He₂³⁺ at a bond length of 2, lowest πg state: a lower bound from the local energy, built term by term

An electron moves around two fixed nuclei on the z axis: A, of charge 2, at z = −1, and B, of charge 2, at z = 1. Its distances are a from A and b from B. E is the lowest level with angular momentum 1 about the z axis that is odd in z. In atomic units, without the constant Coulomb energy between A and B,
  H = −∇²/2 + V, with V = −2/a − 2/b.
A large variational calculation gives E ≈ −0.923814 (computed), and the continuum for this symmetry starts at 0. The task is to prove a lower bound without a basis set.

The configurations are |a − b| ≤ 2 ≤ a + b. Let c = (a² + b² − 4)/(2ab), the cosine of the angle between the directions to A and B. Also z = (a² − b²)/4. The lowest state is unique and has no nodes beyond those that its symmetry forces, so it is χ times a function of a and b that is symmetric in a and b, where χ = (x + iy)z. As ∇²χ = 0, ∇²(χf) = χΔf, where Δf = ∇²f + 2∇χ·∇f/χ. Then
  |∇a|² = 1, |∇b|² = 1, ∇a·∇b = c, Δa = 2/(az) + 6/a, Δb = 6/b − 2/(bz).

The local energy of φ = χ exp(−S) is
  W = Hφ/φ = V + ΔS/2 − |∇S|²/2.
For any state ψ of this form, integration by parts gives ⟨ψ|H − W|ψ⟩ = ∫|∇ψ − ψ∇φ/φ|²/2 ≥ 0, so E ≥ inf W (Barta's inequality). Here S must be finite inside the region. It may have cusps, but no kink across a surface, which would add a delta function to W. W is concave in the coefficients of S, so optimizing them is a convex problem with one constraint for each configuration, and only a few constraints are active. Adding a multiple of f to S changes W at the rate Δf/2 − ∇S·∇f. It can raise the best bound by at most its coefficient times the sum of these rates, weighted by the active constraints' Lagrange multipliers. Limits are for ε → 0⁺. Where W diverges, the constraint is that its leading coefficient is not negative, and the rates are those of that coefficient. The rates use the printed coefficients. Multipliers and optimized values are only computed. The multipliers add up to 1, apart from those where W diverges, and negligible ones are left out. “Proved” means that W ≥ the bound, with its denominators cleared, was verified rigorously for all configurations by Bernstein subdivision. Proved bounds are rounded down, and the gaps and their percentages come from the bounds and E as printed.

Start with S = α(a + b), for which
  W = α/(az) − α/(bz) + (3α − 2)/a + (3α − 2)/b − α² − α²c.
With α = 1, E ≥ −2 is proved, which leaves a gap of 1.1 to the computed E.
At the optimum, the active constraints are:
  (1) a = 1/ε + 2, b = 1/ε (far away, on the axis, on the side of B): W → −2α², multiplier 1
  (2) a = 2 + ε, b = ε (at B): εW → 2α − 2, multiplier 2

Each new term comes from a scan of simple ones, with constants sized from the variational wave function. Every candidate in turn is added, with all the coefficients roughly optimized, and one is picked by how much of the gap it closes, with a penalty for a long Δf. The other candidates shown are sampled afterwards, favouring those that gain, but leaving out any that beat it or nearly tie. Pairs of the candidates shown are tried too, though some may be skipped. A pair is kept only if it looks clearly better than those tried that include the term picked and have no tiny coefficient. The search also tries dropping a term that it added earlier, or changing any constant in it. These tries are reported only when they are adopted.

Round 1. About 25 candidates are tried for a term βf, including these:
  f = ab/(a + b), Δf = −2(4 − 3a² + 3ab − 3b²)/(ab(a + b)).
  f = ln(3 + a²) + ln(3 + b²), Δf = 4/(z(3 + a²)) + 14/(3 + a²) − 4a²/(3 + a²)² − 4/(z(3 + b²)) + 14/(3 + b²) − 4b²/(3 + b²)².
  f = a²/(10 + a) + b²/(10 + b), Δf = 4/(z(10 + a)) + 14/(10 + a) − 2a/(z(10 + a)²) − 10a/(10 + a)² + 2a²/(10 + a)³ − 4/(z(10 + b)) + 14/(10 + b) + 2b/(z(10 + b)²) − 10b/(10 + b)² + 2b²/(10 + b)³.
  f = a²/(3 + a²) + b²/(3 + b²), Δf = 4/(z(3 + a²)) + 14/(3 + a²) − 4a²/(z(3 + a²)²) − 22a²/(3 + a²)² + 8a⁴/(3 + a²)³ − 4/(z(3 + b²)) + 14/(3 + b²) + 4b²/(z(3 + b²)²) − 22b²/(3 + b²)² + 8b⁴/(3 + b²)³.
  f = ab, Δf = −2a/(bz) + 2b/(az) + 6a/b + 6b/a + 2c. It makes ε²W → −2β² at a = 1/ε + 2, b = 1/ε, so β = 0.
  f = (a − b)⁶, Δf = 6(28 − 11a² + 22ab − 11b²)(a − b)⁴/(ab).
  f = ab/(3 + ab), Δf = −3(36 − 21a² + 4ab − 21b² − 3a³b − 3ab³)/(ab(3 + ab)³).
With all the coefficients optimized again:
  f | rates at (1), (2) | weighted sum | best β | bound
  ab/(a + b) | −1, 2 | 3 | 0.28 | −1.26
  ln(3 + a²) + ln(3 + b²) | 0, 0 | 0 | no gain (meaning under about 1% of what is left to gain)
  a²/(10 + a) + b²/(10 + b) | −4, 0 | −4 | −0.79 | −1.02
  a²/(3 + a²) + b²/(3 + b²) | 0, 0 | 0 | no gain
  (a − b)⁶ | 0, −380 | −760 | −0.0016 | −1.50
  ab/(3 + ab) | 0, 1.3 | 2.6 | 0.60 | −1.05
Keep a²/(10 + a) + b²/(10 + b), so that S = α(a + b) + β(a²/(10 + a) + b²/(10 + b)).
With β = −0.8 and α = 1, E ≥ −1.018 is proved, which leaves a gap of 0.094.
At the optimum, the active constraints are:
  (1) a = 3.38, b = 1.38 (on the axis, on the side of B): multiplier 1
  (2) a = 2 + ε, b = ε (at B): εW → 2α − 2, multiplier 0.027

Round 2. About 20 candidates are tried for a term γf, including these:
  f = ln(20 + ab), Δf = −(240 − 140a² + 8ab − 140b² − 5a³b − 5ab³)/(ab(20 + ab)²).
  f = a²/(10 + a²) + b²/(10 + b²), Δf = 4/(z(10 + a²)) + 14/(10 + a²) − 4a²/(z(10 + a²)²) − 22a²/(10 + a²)² + 8a⁴/(10 + a²)³ − 4/(z(10 + b²)) + 14/(10 + b²) + 4b²/(z(10 + b²)²) − 22b²/(10 + b²)² + 8b⁴/(10 + b²)³.
  f = ab/(a + b).
  f = a²/(30 + a²) + b²/(30 + b²), Δf = 4/(z(30 + a²)) + 14/(30 + a²) − 4a²/(z(30 + a²)²) − 22a²/(30 + a²)² + 8a⁴/(30 + a²)³ − 4/(z(30 + b²)) + 14/(30 + b²) + 4b²/(z(30 + b²)²) − 22b²/(30 + b²)² + 8b⁴/(30 + b²)³.
  f = (a − b)⁶.
With all the coefficients optimized again:
  f | rates at (1), (2) | weighted sum | best γ | bound
  ln(20 + ab) | 0.052, 0.2 | 0.057 | 0.49 | −0.999
  a²/(10 + a²) + b²/(10 + b²) | 0.013, 0 | 0.013 | 0.54 | −1.014
  ab/(a + b) | 0.13, 2 | 0.18 | 0.079 | −1.007
  a²/(30 + a²) + b²/(30 + b²) | 0.000060, 0 | 0.00006 | no gain
  (a − b)⁶ | −160, −380 | −170 | −0.00047 | −0.987
Keep (a − b)⁶, so that S = α(a + b) + β(a²/(10 + a) + b²/(10 + b)) + γ(a − b)⁶.
With γ = −0.0005, β = −0.7 and α = 0.99, E ≥ −0.987 is proved, which leaves a gap of 0.063.
At the optimum, the active constraints are:
  (1) a = 3.41, b = 1.76 (on the side of B): multiplier 0.96
  (2) a = 1.73, b = 0.27 (between A and B, on the side of B): multiplier 0.04

Round 3. Try other constants in the term a²/(10 + a) + b²/(10 + b), written as a²/(k + a) + b²/(k + b):
  k = 2: −0.975
  k = 5: −0.981
  k = 30: −0.994
  k = 50: −1.017
Keep k = 2, so that S = α(a + b) + β(a²/(2 + a) + b²/(2 + b)) + γ(a − b)⁶.
With γ = −0.0008, β = −0.47 and α = 1.122, E ≥ −0.976 is proved, which leaves a gap of 0.052.
At the optimum, the active constraints are:
  (1) a = 3.52, b = 1.87 (on the side of B): multiplier 0.912
  (2) a = 1.465, b = 0.535 (between A and B, on the side of B): multiplier 0.08
  (3) a = 1, b = 1 (between A and B, in the midplane): W = 4α + 28β/9 − 4, multiplier 0.008

Round 4. About 20 candidates are tried for a term δf, including these:
  f = ab. It makes ε²W → −2δ² at a = 1/ε + 2, b = 1/ε, so δ = 0.
  f = ab/(a + b).
  f = 1/(a + b), Δf = −4/(ab(a + b)).
  f = a²/(10 + a) + b²/(10 + b).
  f = ab/(3 + ab).
With all the coefficients optimized again:
  f | rates at (1), (2), (3) | weighted sum | best δ | bound
  ab/(a + b) | −0.10, 0.54, −0.5 | −0.052 | −0.022 | −0.974
  1/(a + b) | 0.041, −1.3, −1 | −0.075 | −0.50 | −0.962
  a²/(10 + a) + b²/(10 + b) | −0.113, 1.17, 1.15 | −0.00026 | no gain
  ab/(3 + ab) | −0.099, 0.60, 0.19 | −0.041 | −2.3 | −0.949
Keep ab/(3 + ab), so that S = α(a + b) + β(a²/(2 + a) + b²/(2 + b)) + γ(a − b)⁶ + δab/(3 + ab).
With δ = −2.4, γ = −0.0004, β = −2.11 and α = 2.624, E ≥ −0.95 is proved, which leaves a gap of 0.026.
At the optimum, the active constraints are:
  (1) a = 3.84, b = 2.17 (on the side of B): multiplier 0.686
  (2) a = 2.43, b = 0.96 (on the side of B): multiplier 0.31
  (3) a = 2.3, b = 0.3 (on the axis, on the side of B): multiplier 0.004

Round 5. About 20 candidates are tried for a term ηf, including these:
  f = 1/(a + b).
  f = ab/(a + b).
  f = ab. It makes ε²W → −2η² at a = 1/ε + 2, b = 1/ε, so η = 0.
  f = ln(5 + (a − b)²), Δf = 2(60 − 31a² + 62ab − 31b² − 5a⁴ + 20a³b − 30a²b² + 20ab³ − 5b⁴)/(ab(5 + a² − 2ab + b²)²).
  f = a²/(10 + a) + b²/(10 + b).
  f = a²/(30 + a²) + b²/(30 + b²).
With all the coefficients optimized again:
  f | rates at (1), (2), (3) | weighted sum | best η | bound
  1/(a + b) | 0.036, −0.034, −0.61 | 0.012 | 0.34 | −0.9459
  ab/(a + b) | −0.15, 0.44, 4.3 | 0.051 | 0.11 | −0.9446
  ln(5 + (a − b)²) | −0.12, −0.22, −2.6 | −0.16 | −0.058 | −0.9410
  a²/(10 + a) + b²/(10 + b) | −0.195, 0.418, 0.452 | −0.0024 | no gain
  a²/(30 + a²) + b²/(30 + b²) | −0.0681, 0.135, 0.149 | −0.0043 | −1.1 | −0.9463
Keep ln(5 + (a − b)²), so that S = α(a + b) + β(a²/(2 + a) + b²/(2 + b)) + γ(a − b)⁶ + δab/(3 + ab) + η ln(5 + (a − b)²).
With η = −0.06, δ = −1.3, γ = −0.0004, β = −1.23 and α = 1.822, E ≥ −0.9415 is proved, which leaves a gap of 0.018.

In all, S = 1.822(a + b) − 1.23(a²/(2 + a) + b²/(2 + b)) − 0.0004(a − b)⁶ − 1.3ab/(3 + ab) − 0.06 ln(5 + (a − b)²)
gives E ≥ −0.9415. The gap is 1.6% of the first one, and 1.9% of the binding energy. Optimized, all the terms give −0.9410, and leaving out one that was added earlier would give:
  without a²/(2 + a) + b²/(2 + b): −1.012
  without (a − b)⁶: −0.963
  without ab/(3 + ab): −0.975